How much do the electrons of Mo¹⁰⁺ repel?

Mo¹⁰⁺ (germanium-like molybdenum) has 32 electrons and a fixed nucleus, with H = Σᵢ(−½∇ᵢ² − 42/rᵢ) + W (continuum, nonrelativistic, atomic units), where W sums 1/rᵢⱼ over 496 pairs. Bound ⟨W⟩ and ⟨Σ1/rᵢ⟩ in an exact ground state, of energy E.

Bounds are rounded outwards (lower ones down, upper ones up). The gap and percentages come from the printed numbers.

The Hartree–Fock determinant [Ar] 3d¹⁰ 4s² 4p² ³P gives E ≤ −3945. So for any number t, a lower bound L on H + tW gives, in the ground state, t⟨W⟩ ≥ L − E ≥ L + 3945. Smearing the 32 electrons to Gaussians of width s lowers their repulsion, and their difference from a screening charge (charges q shaped like exp(−r²/a²)) has a positive Coulomb energy. Dropping that square gives Onsager's inequality W ≥ Σᵢu(rᵢ) − D, with u(r) = maxₛ[Σq erf(r/√(a² + s²))/r − 1/(√(2π)s)] and D = ΣΣqq′/√(π(a² + a′²)). That leaves independent electrons, whose lowest levels we add up. At t = 0, (q, a) = (1.8, 0.036), (6.3, 0.11), (16.5, 0.32), (7.3, 0.77) gives D ≤ 1357.09 (the unrounded sum of self-energies near 35.9, 144, 339, 27.6 and cross terms near 111, 104, 19.2, 347, 66.7, 163). At a few radii, with one term for each Gaussian and the smeared electron's self-energy last, adding the terms as rounded:

r | best s | u(r) | screened charge 42 − ru
0.02 | 0.025 | 43 + 62 + 58 + 11 − 16 = 158 | 38.8
0.05 | 0.034 | 30.5 + 58.1 + 57.4 + 10.7 − 11.7 = 145.0 | 34.8
0.1 | 0.050 | 17.6 + 47.8 + 55.7 + 10.6 − 8.0 = 123.7 | 29.6
0.2 | 0.082 | 9.0 + 30.3 + 50.2 + 10.4 − 4.9 = 95.0 | 23.0
0.5 | 0.18 | 3.60 + 12.59 + 31.21 + 9.18 − 2.22 = 54.36 | 14.8
1 | 0.39 | 1.80 + 6.30 + 16.42 + 6.56 − 1.02 = 30.06 | 11.9
2 | 0.88 | 0.90 + 3.15 + 8.23 + 3.59 − 0.45 = 15.42 | 11.2

Lower bounds on the filled levels of −½∇² − 42/r + u are 1s² −730.87, 2s² −110.25, 2p⁶ −103.12, 3s² −25.57, 3p⁶ −22.67, 3d¹⁰ −17.17, 4s² −9.05, 4p² −8.06, so E ≥ −2694.04 − 1357.09 ≥ −4052. That gap, 107 or 2.7% of the upper bound's size, gets divided by t, so t can't be small, while a large t distorts the atom.

The ground state's kinetic energy is |E| (virial theorem), so rescaling it gives the sharper 2|E| − t⟨W⟩ ≤ 2√(|E||L|). As |E| − √(|E||L|) grows with |E| here, 3945 may stand for |E|. The table shows both versions.

t | L | ⟨W⟩, plain | ⟨W⟩, rescaled
−1 | −5513 | ≤ 1568 | ≤ 1438
−0.95 | −5429 | ≤ 1563 | ≤ 1438
−0.7 | −5025 | ≤ 1543 | ≤ 1450
−0.5 | −4723 | ≤ 1556 | ≤ 1487
−0.3 | −4439 | ≤ 1647 | ≤ 1599
−0.15 | −4240 | ≤ 1967 | ≤ 1932
0.1 | −3933 | ≥ 120 | ≥ 120
0.2 | −3820 | ≥ 625 | ≥ 630
0.3 | −3712 | ≥ 776 | ≥ 788
0.5 | −3520 | ≥ 850 | ≥ 874
0.7 | −3370 | ≥ 821 | ≥ 853
1 | −3188 | ≥ 757 | ≥ 797

At t = −1, the repulsion is gone, and L = −42²(2/2 + 8/8 + 18/18 + 4/32). Hence ⟨W⟩ ≤ 2(3945 − √(3945 × 5513))/(−1) ≤ 1438.

At t = 0.5, with u and D multiplied by 1.5, (q, a) = (1.9, 0.039), (6.8, 0.12), (15.9, 0.43), (4.7, 1.4) gives 1.5D ≤ 1484.56 (the unrounded sum of self-energies near 55.4, 231, 352, 9.44 and cross terms near 173, 118, 10.8, 410, 38.5, 86.4) and, per electron, the lower bounds 1s² −688.89, 2s² −82.62, 2p⁶ −73.38, 3s² −8.53, 3p⁶ −5.49, 3d¹⁰ −0.21, 4 at the edge of the continuum −0.01, so H + tW ≥ −2035.44 − 1484.56 ≥ −3520. Hence ⟨W⟩ ≥ 2(3945 − √(3945 × 3520))/0.5 ≥ 874.

So 874 ≤ ⟨W⟩ ≤ 1438, around the determinant's 1285. The width is 44% of that value and 5.3 times the energy gap, and rescaling removed 19% of the plain interval. The virial theorem also gives 42⟨Σ1/rᵢ⟩ = ⟨W⟩ + 2|E|, so ⟨Σ1/rᵢ⟩ is between (874 + 7890)/42 ≥ 208 and (1438 + 8104)/42 ≤ 228. The determinant has 2 × 41.5 + 2 × 9.4 + 6 × 9.4 + 2 × 3.3 + 6 × 3.2 + 10 × 3.0 + 2 × 1.3 + 2 × 1.2 ≈ 219, subshell by subshell. The ratio of repulsion to nuclear attraction, ⟨W⟩/(⟨W⟩ + 2|E|), lies between 0.097 and 0.155.